A particle in a floor plan of 15 rectangles

· · · A · ·
· · · B · ·
C D E F G H
I J K L M N
O · · · · ·

The columns are 3, 4, 4, 4, 1 and 3 wide, and the rows, from the top, 2, 2, 1, 1 and 1 high. Bound the lowest eigenvalue λ of the continuum −∇² in the lettered region, with ψ = 0 on its walls. Then bound the probabilities of some well-occupied rectangles.

Bounds, including those on probabilities, are rounded outwards (lower ones down, upper ones up). Gaps and the probabilities' ranges come from the printed bounds.

Enlarging the region lowers λ, so the enclosing 19×7 box gives λ ≥ π²(1/361 + 1/49) ≥ 0.2287. Rounding it into a disc of the same area 57 also lowers it (Faber–Krahn), so λ ≥ 2.4048²π/57 ≥ 0.3187. Along a wall-to-wall chord of length ℓ, the kinetic energy is at least π²/ℓ² per unit probability. Summed over the axis-parallel chords through a point, 1/ℓ² is 1/361 + 1/36 = 397/12996 in F and L; 1/36 + 1/16 = 13/144 in A and B; 1/361 + 1/9 = 370/3249 in C and I; 1/9 + 1/9 = 2/9 in O; 1/361 + 1/4 = 365/1444 in D, E, G, H, J, K, M and N. So λ ≥ 397π²/12996 ≥ 0.3014.

The inscribed 4×6 rectangle ABFL gives λ ≤ 13π²/144 ≤ 0.8911. A better trial state mixes the normalized ground states of two rectangles, each extended by zero: u₁ on ABFL (4×6, level 0.8911) and u₂ on CDEFGHIJKLMN (19×2, level 2.495). Where they overlap, (∫uᵢuⱼ, ∫∇uᵢ·∇uⱼ) is (0.173, 0.0523) for u₁u₂. These are rounded to the safe side, and ψ = 50u₁ + 3u₂ has ∫ψ² ≥ 2560.9 and ∫|∇ψ|² ≤ 2265.895, so λ ≤ 0.8849.

Hersch's method gives each shared edge its own number p, and adds p∫ψ² over that edge to the energy on one side and −p∫ψ² on the other, which changes nothing in total. Each rectangle then separates into intervals with these Robin coefficients at their ends (∞ at walls), and λ is at least the lowest rectangle's level. The table gives each interval's two coefficients and its ground state, with rounded constants and coordinates measured within the rectangle, and adds up the exact levels, each rounded down.

rectangle | x ends: ground state | y ends: ground state | level ≥
A | (∞, ∞): sin(πx/4) | (−0.35, ∞): sin(0.460(2−y)) | 0.616 + 0.211 = 0.827
B | (∞, ∞): sin(πx/4) | (0.12, 0.35): cos(0.456y − 0.26) | 0.616 + 0.207 = 0.823
C | (∞, −1.58): sinh(1.58x) | (0.47, ∞): sin(1.82(1−y)) | −2.496 + 3.323 = 0.827
D | (1.58, −0.02): sin(0.326x + 0.20) | (−0.74, ∞): sin(0.861(1−y)) | 0.106 + 0.740 = 0.846
E | (0.02, −1.55): cosh(1.55x + 0.013) | (0.43, ∞): sin(1.80(1−y)) | −2.403 + 3.256 = 0.853
F | (1.55, 1.59): sin(0.602(4−x) + 0.36) | (0.8, −0.12): cos(0.688y − 0.86) | 0.362 + 0.473 = 0.835
G | (−1.59, 1.22): cosh(1.61(1−x) + 0.99) | (0.53, ∞): sin(1.85(1−y)) | −2.585 + 3.421 = 0.836
H | (−1.22, ∞): sinh(1.22(3−x)) | (−0.07, ∞): sin(1.52(1−y)) | −1.485 + 2.325 = 0.840
I | (∞, 1.4): sin(0.863x) | (1.08, −0.47): sin(0.292y + 0.26) | 0.744 + 0.085 = 0.829
J | (−1.4, −1.71): cosh(1.71x − 1.2) | (∞, 0.74): sin(1.94y) | −2.925 + 3.747 = 0.822
K | (1.71, −0.83): sinh(0.829x + 0.53) | (∞, −0.43): sin(1.24y) | −0.688 + 1.527 = 0.839
L | (0.83, 0.8): sin(0.507x + 0.55) | (∞, −0.8): sin(0.759y) | 0.257 + 0.576 = 0.833
M | (−0.8, 1.33): sinh(0.675(1−x) + 0.56) | (∞, −0.53): sin(1.13y) | −0.456 + 1.284 = 0.828
N | (−1.33, ∞): sinh(1.33(3−x)) | (∞, 0.07): sin(1.61y) | −1.767 + 2.605 = 0.838
O | (∞, ∞): sin(πx/3) | (∞, −1.08): sinh(0.494y) | 1.096 − 0.244 = 0.852

Hence λ ≥ 0.822, set by J. Subdividing tightens this. Each row below uses the optimal p on its grid for the lower bound, and Rayleigh–Ritz with piecewise biquadratic functions for the upper one. Graded parts grow as 1:3:5:… from both ends.

parts per side | numbers p | functions | lower | upper | gap/upper | time
1 | 19 | 39 | 0.828 | 0.864 | 4.2% | 5 ms
2 equal | 98 | 197 | 0.833 | 0.858 | 2.9% | 20 ms
4 equal | 436 | 873 | 0.841 | 0.853 | 1.4% | 40 ms
8 equal | 1832 | 3665 | 0.8462 | 0.8513 | 0.60% | 0.2 s
8 graded | 1832 | 3665 | 0.8485 | 0.8508 | 0.27% | 0.2 s
16 graded | 7504 | 15009 | 0.84994 | 0.85058 | 0.075% | 1.0 s

The certificate's 0.822 closes 95% of the gap between Faber–Krahn's 0.3187 and the upper bound 0.85058.

Add a potential ±v where the ground state has probability P. As a trial state it gives λ(±v) ≤ λ ± vP, so with λ ≤ 0.85058, Hersch's lower bounds on λ(+v) and λ(−v) confine P.

place | v | λ(+v) ≥ | λ(−v) ≥ | proved range of P | best trial state
B | 0.1 | 0.90647 | 0.79074 | 55.8% to 59.9% | 57.9%
F | 0.1 | 0.86949 | 0.82773 | 18.9% to 22.9% | 20.8%
A | 0.1 | 0.86485 | 0.83212 | 14.2% to 18.5% | 16.4%
L | 0.2 | 0.85770 | 0.84032 | 3.5% to 5.2% | 4.3%